A sum of squares for spinless fermions on a graph of six sites and seven bonds

The c are fermion operators, and n = c†c. There are N particles. Enclose the lowest eigenvalue E₀ of
  (a) H = 2n₁n₂ + 4n₁n₃ + 4n₂n₄ + 2n₃n₅ + 2n₃n₆ + 2n₄n₅ + 2n₄n₆ − (c†₁c₂ + 3c†₁c₃ + 3c†₂c₄ + c†₃c₅ + c†₃c₆ + c†₄c₅ + c†₄c₆ + h.c.); N = 4
  (b) H = 3n₁n₂ + 3n₁n₃ + 3n₂n₄ + 3n₃n₅ + 3n₃n₆ + 3n₄n₅ + 3n₄n₆ − (c†₁c₂ + c†₁c₃ + c†₂c₄ + c†₃c₅ + c†₃c₆ + c†₄c₅ + c†₄c₆ + h.c.); N = 2

Bounds are rounded outwards (lower ones down, upper ones up). Unless stated otherwise, percentages come from the rounded numbers as printed.

(a) The aim is to write the energy as a constant plus squares A†A, whose means cannot be negative. H is unchanged by complex conjugation and the site permutations (5 6) and (1 2)(3 4). Average the ground state over the group that these generate, and write ≃ between operators that then have equal means. Then H ≃ −2c†₁c₂ − 12c†₁c₃ − 8c†₃c₅ + 2n₁n₂ + 8n₁n₃ + 8n₃n₅. Take
  A₁ = 3c₁ − c₂ − 6c₃ + n₂c₁
    A₁†A₁ = 9n₁ + n₂ + 36n₃ + 7n₁n₂ − (3c†₁c₂ + 18c†₁c₃ − 6c†₂c₃ + 6n₂c†₁c₃ + h.c.) ≃ 10n₁ + 36n₃ − 6c†₁c₂ − 36c†₁c₃ + 12c†₁c₄ + 7n₁n₂ − 12n₂c†₁c₃
  A₂ = c†₄ − n₂c†₄
    A₂†A₂ = 1 − n₂ − n₄ + n₂n₄ ≃ 1 − n₁ − n₃ + n₁n₃
  A₃ = 9c†₁ + c†₂ + 6c†₃ − n₂c†₁
    A₃†A₃ = 118 − 81n₁ − 18n₂ − 36n₃ + 17n₁n₂ − (8c†₁c₂ + 54c†₁c₃ + 6c†₂c₃ − 6n₂c†₁c₃ + h.c.) ≃ 118 − 99n₁ − 36n₃ − 16c†₁c₂ − 108c†₁c₃ − 12c†₁c₄ + 17n₁n₂ + 12n₂c†₁c₃
  A₄ = n₃ − n₄ − n₆ + 4c†₆c₃ (a G condition, as squares of one-body operators are called)
    A₄†A₄ = 17n₃ + n₄ + n₆ − 2n₃n₄ − 18n₃n₆ + 2n₄n₆ − (4c†₃c₆ + 4n₄c†₃c₆ + h.c.) ≃ 18n₃ + n₅ − 8c†₃c₅ − 2n₃n₄ − 16n₃n₅ − 8n₃c†₄c₅
  A₅ = c†₃c†₄ − 8c†₄c†₅ (a Q condition, as squares of pairs c†c† are called)
    A₅†A₅ = 65 − n₃ − 65n₄ − 64n₅ + n₃n₄ + 64n₄n₅ − (8c†₃c₅ − 8n₄c†₃c₅ + h.c.) ≃ 65 − 66n₃ − 64n₅ − 16c†₃c₅ + n₃n₄ + 64n₃n₅ + 16n₃c†₄c₅
  (Σn − 4) ≃ −4 + 2n₁ + 2n₃ + 2n₅, whose mean is 0
Let W = A₁†A₁ + 96A₂†A₂ + A₃†A₃ + 6A₄†A₄ + 3A₅†A₅ + 93(Σn − 4), and compare it with the energy term by term:
operator | coefficient in W | in 12H
c†₁c₂ | −6 − 16 = −22 | −24
c†₁c₃ | −36 − 108 = −144 | −144
c†₃c₅ | 6·(−8) + 3·(−16) = −96 | −96
n₁n₂ | 7 + 17 = 24 | 24
n₁n₃ | 96 | 96
n₃n₅ | 6·(−16) + 3·64 = 96 | 96
n₁ | 10 + 96·(−1) − 99 + 93·2 = 1 | 0
c†₁c₄ | 12 − 12 = 0 | 0
n₃ | 36 + 96·(−1) − 36 + 6·18 + 3·(−66) + 93·2 = 0 | 0
n₂c†₁c₃ | −12 + 12 = 0 | 0
n₃n₄ | 6·(−2) + 3 = −9 | 0
n₃c†₄c₅ | 6·(−8) + 3·16 = 0 | 0
n₅ | 6 + 3·(−64) + 93·2 = 0 | 0
1 | 96 + 118 + 3·65 + 93·(−4) = 37 | 0
So 12H ≃ W − 37 − n₁ − 2c†₁c₂ + 9n₃n₄. As ⟨W⟩ ≥ 0 and products of n's have means in [0, 1] and the other terms in [−½, ½], E₀ ≥ (−37 − 1 − 1)/12 = −13/4 = −3.25.

For an upper bound, take the state (unnormalized; a ket lists its sites' occupations, and its own creation operators stand in the order of those sites):
  |111010⟩ − |111001⟩ + |110110⟩ − |110101⟩ − 7|110011⟩ − |101110⟩ + |101101⟩ − 5|100111⟩ − |011110⟩ + |011101⟩ + 5|011011⟩ − 3|001111⟩ on sites 1, 2, 3, 4, 5 and 6, with ⟨c†₁c₂⟩ = 1/58, ⟨c†₁c₃⟩ = ⟨c†₂c₄⟩ = 13/29, ⟨c†₃c₅⟩ = ⟨c†₃c₆⟩ = ⟨c†₄c₅⟩ = ⟨c†₄c₆⟩ = 3/29, ⟨n₁n₂⟩ = 53/116, ⟨n₁n₃⟩ = ⟨n₂n₄⟩ = 1/29, ⟨n₃n₅⟩ = ⟨n₃n₆⟩ = ⟨n₄n₅⟩ = ⟨n₄n₆⟩ = 37/116
This gives −2·(1/58) − 12·(13/29) − 8·(3/29) = −181/29 from the hopping and 2·(53/116) + 8·(1/29) + 8·(37/116) = 217/58 from the interaction. So ⟨H⟩ = −5/2 = −2.5.

Hence −3.25 ≤ E₀ ≤ −2.5, a gap of 12% of the energy that the trial state gains by hopping (6.241). Numerically (uncertified) E₀ ≈ −2.5929, so the lower bound has 88% of the slack. Of the unrounded lower bound's slack in the ground state, in shares rounded to add up, the squares in turn hold 18%, 4%, 5%, 48%, under 1%, and the leftover terms 25%.

(b) Average as before. Then H ≃ −2c†₁c₂ − 4c†₁c₃ − 8c†₃c₅ + 3n₁n₂ + 6n₁n₃ + 12n₃n₅. Take
  A₁ = 2c₁ − 4c₂ + c₃ + 5c₄ − 4c₅ − c₆
    A₁†A₁ = 4n₁ + 16n₂ + n₃ + 25n₄ + 16n₅ + n₆ − (8c†₁c₂ − 2c†₁c₃ − 10c†₁c₄ + 8c†₁c₅ + 2c†₁c₆ + 4c†₂c₃ + 20c†₂c₄ − 16c†₂c₅ − 4c†₂c₆ − 5c†₃c₄ + 4c†₃c₅ + c†₃c₆ + 20c†₄c₅ + 5c†₄c₆ − 4c†₅c₆ + h.c.) ≃ 20n₁ + 26n₃ + 17n₅ − 16c†₁c₂ − 36c†₁c₃ + 12c†₁c₄ + 20c†₁c₅ + 10c†₃c₄ − 60c†₃c₅ + 8c†₅c₆
  A₂ = 3c†₁ + 3c†₂ + 5c†₃ + 5c†₄ + 4c†₅ + 5c†₆
    A₂†A₂ = 109 − 9n₁ − 9n₂ − 25n₃ − 25n₄ − 16n₅ − 25n₆ − (9c†₁c₂ + 15c†₁c₃ + 15c†₁c₄ + 12c†₁c₅ + 15c†₁c₆ + 15c†₂c₃ + 15c†₂c₄ + 12c†₂c₅ + 15c†₂c₆ + 25c†₃c₄ + 20c†₃c₅ + 25c†₃c₆ + 20c†₄c₅ + 25c†₄c₆ + 20c†₅c₆ + h.c.) ≃ 109 − 18n₁ − 50n₃ − 41n₅ − 18c†₁c₂ − 60c†₁c₃ − 60c†₁c₄ − 108c†₁c₅ − 50c†₃c₄ − 180c†₃c₅ − 40c†₅c₆
  (Σn − 2) ≃ −2 + 2n₁ + 2n₃ + 2n₅, whose mean is 0
Let W = 5A₁†A₁ + A₂†A₂ − 40(Σn − 2):
operator | in W | in 60H
c†₁c₂ | 5·(−16) − 18 = −98 | −120
c†₁c₃ | 5·(−36) − 60 = −240 | −240
c†₃c₅ | 5·(−60) − 180 = −480 | −480
n₁n₂ | 0 | 180
n₁n₃ | 0 | 360
n₃n₅ | 0 | 720
n₁ | 5·20 − 18 − 40·2 = 2 | 0
c†₁c₄ | 5·12 − 60 = 0 | 0
c†₁c₅ | 5·20 − 108 = −8 | 0
n₃ | 5·26 − 50 − 40·2 = 0 | 0
c†₃c₄ | 5·10 − 50 = 0 | 0
n₅ | 5·17 − 41 − 40·2 = −36 | 0
c†₅c₆ | 5·8 − 40 = 0 | 0
1 | 109 − 40·(−2) = 189 | 0
So 60H ≃ W − 189 − 2n₁ + 36n₅ − 22c†₁c₂ + 8c†₁c₅ + 180n₁n₂ + 360n₁n₃ + 720n₃n₅. Thus E₀ ≥ (−189 − 2 − 11 − 4)/60 = −103/30 ≥ −3.4334.

For an upper bound, take the state:
  3|101000⟩ + 6|100100⟩ + 6|100010⟩ + 6|100001⟩ + 6|011000⟩ + 3|010100⟩ + 6|010010⟩ + 6|010001⟩ + |001010⟩ + |001001⟩ + |000110⟩ + |000101⟩ on sites 1, 2, 3, 4, 5 and 6, with ⟨c†₁c₂⟩ = 54/119, ⟨c†₁c₃⟩ = ⟨c†₂c₄⟩ = 6/119, ⟨c†₃c₅⟩ = ⟨c†₃c₆⟩ = ⟨c†₄c₅⟩ = ⟨c†₄c₆⟩ = 27/119, ⟨n₁n₂⟩ = 0, ⟨n₁n₃⟩ = ⟨n₂n₄⟩ = 9/238, ⟨n₃n₅⟩ = ⟨n₃n₆⟩ = ⟨n₄n₅⟩ = ⟨n₄n₆⟩ = 1/238
This gives −2·(54/119) − 4·(6/119) − 8·(27/119) = −348/119 from the hopping and 6·(9/238) + 12·(1/238) = 33/119 from the interaction. So ⟨H⟩ = −45/17 ≤ −2.6470.

Hence −3.4334 ≤ E₀ ≤ −2.6470, a gap of 27% of the energy that the trial state gains by hopping (2.924). Numerically E₀ ≈ −2.6508, so the lower bound has over 99% of the slack. The squares hold 13%, 11%, and the leftover terms 76%.